Checking a proposed bound for a compass model in a field on a triangle

Each site has a spin ½ with Pauli matrices X, Y, Z, and a string is a product of these. A bound on the lowest eigenvalue E₀ is claimed by adding the numbered lines. Is the proof sound, and is the claim true?
  (a) H = −2Z₁Z₂ − 2Y₁Y₃ − X₂X₃ − X₁ − X₂ − X₃ − Z₁ − Z₂ − Z₃
    (1) −X₂X₃ − X₂ − X₃ ≥ −1, as the strings commute, and their product keeps the three terms from all being negative
    (2) −X₁ − 2Z₁Z₂ − 2Y₁Y₃ ≥ −3, as these anticommute
    (3) −Z₁ ≥ −1
    (4) −Z₂ ≥ −1
    (5) −Z₃ ≥ −1
    Claim: E₀ ≥ −7
  (b) H = −4X₁X₂ − 4Z₁Z₃ − 4Y₂Y₃ − Z₁ − Z₂ − Z₃
    (1) −Z₁ ≥ −1
    (2) −4X₁X₂ − Z₂ − 4Z₁Z₃ − 4Y₂Y₃ ≥ −7, as these anticommute
    (3) −Z₃ ≥ −1
    Claim: E₀ ≥ −9

Proved bounds are rounded outwards (lower ones down, upper ones up). Percentages come from the rounded numbers as printed.

(a) Line by line:
(1) (−X₂X₃)(−X₂) = X₃, so when the first two terms are negative the third is negative too. The least value is −3, not −1.
(2) (−X₁ − 2Z₁Z₂ − 2Y₁Y₃)² = 9, so the minimum is −3.
(3) (−Z₁)² = 1, so the minimum is −1.
(4) (−Z₂)² = 1, so the minimum is −1.
(5) (−Z₃)² = 1, so the minimum is −1.
The left sides add up to H. With line (1) corrected, the argument proves only E₀ ≥ −3 − 3 − 1 − 1 − 1 = −9, against the claimed −7.

For an upper bound, take the state (unnormalized, with Z = 1 on ↑):
  7|↑↑↑⟩ + 4|↑↑↓⟩ + 2|↑↓↑⟩ + 2|↑↓↓⟩ + 2|↓↑↑⟩ − |↓↑↓⟩ + |↓↓↑⟩ on sites 1, 2 and 3, with ⟨X₁⟩ = 24/79, ⟨Z₁⟩ = 67/79, ⟨X₂⟩ = 48/79, ⟨Z₂⟩ = 61/79, ⟨X₃⟩ = 60/79, ⟨Z₃⟩ = 37/79, ⟨Y₁Y₃⟩ = 34/79, ⟨Z₁Z₂⟩ = 53/79, ⟨X₂X₃⟩ = 42/79
This gives ⟨H⟩ = −2·(53/79) − 2·(34/79) − 42/79 − 24/79 − 48/79 − 60/79 − 67/79 − 61/79 − 37/79 = −513/79 ≤ −6.4936. That does not contradict the claim.

On any set of mutually anticommuting strings P, Σ⟨P⟩² ≤ 1, because the operator Σ⟨P⟩P has the mean Σ⟨P⟩² and squares to that same number. These inequalities can be added with weights. The weighted sets
  5 × {X₂, Z₂}
  1 × {Z₁Z₂, X₂}
  2 × {Z₁Z₂, Y₁Y₃, X₁}
  7 × {Z₁Z₂, Y₁Y₃, X₂X₃}
  5 × {Y₁Y₃, X₁, Z₁}
  6 × {Y₁Y₃, X₃, Z₃}
add up to 10⟨Z₁Z₂⟩² + 20⟨Y₁Y₃⟩² + 7⟨X₂X₃⟩² + 7⟨X₁⟩² + 6⟨X₂⟩² + 6⟨X₃⟩² + 5⟨Z₁⟩² + 5⟨Z₂⟩² + 6⟨Z₃⟩² ≤ 26. By Cauchy–Schwarz, with each squared coupling divided by its coefficient in that sum,
  ⟨H⟩² ≤ 26·(4/10 + 4/20 + 1/7 + 1/7 + 1/6 + 1/6 + 1/5 + 1/5 + 1/6) = 325/7,
so E₀ ≥ −5√91/7 ≥ −6.8139. The claim is true, though its proof was not sound.

Hence −6.8139 ≤ E₀ ≤ −6.4936, a gap of 4.9% of the trial energy's depth below the spectrum's mean (at 0). Numerically (uncertified) E₀ ≈ −6.5299, so the lower bound has 89% of the slack.

(b) Line by line:
(1) (−Z₁)² = 1, so the minimum is −1.
(2) Z₂ and Z₁Z₃ commute, and leave the cross term 2(−Z₂)(−4Z₁Z₃) = 8Z₁Z₂Z₃. The square is 49 + 8Z₁Z₂Z₃, so the minimum is −√57, not −7.
(3) (−Z₃)² = 1, so the minimum is −1.
The left sides add up to H. With line (2) corrected, the argument proves only E₀ ≥ −1 − √57 − 1 = −2 − √57 ≥ −9.5499, against the claimed −9.

For an upper bound, take the state:
  7|↑↑↑⟩ − 2|↑↓↓⟩ + 2|↓↓↑⟩ on sites 1, 2 and 3, with ⟨Z₁⟩ = ⟨Z₃⟩ = 49/57, ⟨Z₂⟩ = ⟨Z₁Z₃⟩ = 41/57, ⟨X₁X₂⟩ = ⟨Y₂Y₃⟩ = 28/57
This gives ⟨H⟩ = −4·(28/57) − 4·(41/57) − 4·(28/57) − 49/57 − 41/57 − 49/57 = −527/57 ≤ −9.2456. That is below the claimed bound, so the claim is false.

Hence −9.5499 ≤ E₀ ≤ −9.2456, a gap of 3.3% of the trial energy's depth below the spectrum's mean (at 0). Numerically E₀ ≈ −9.2462, so the lower bound has over 99% of the slack.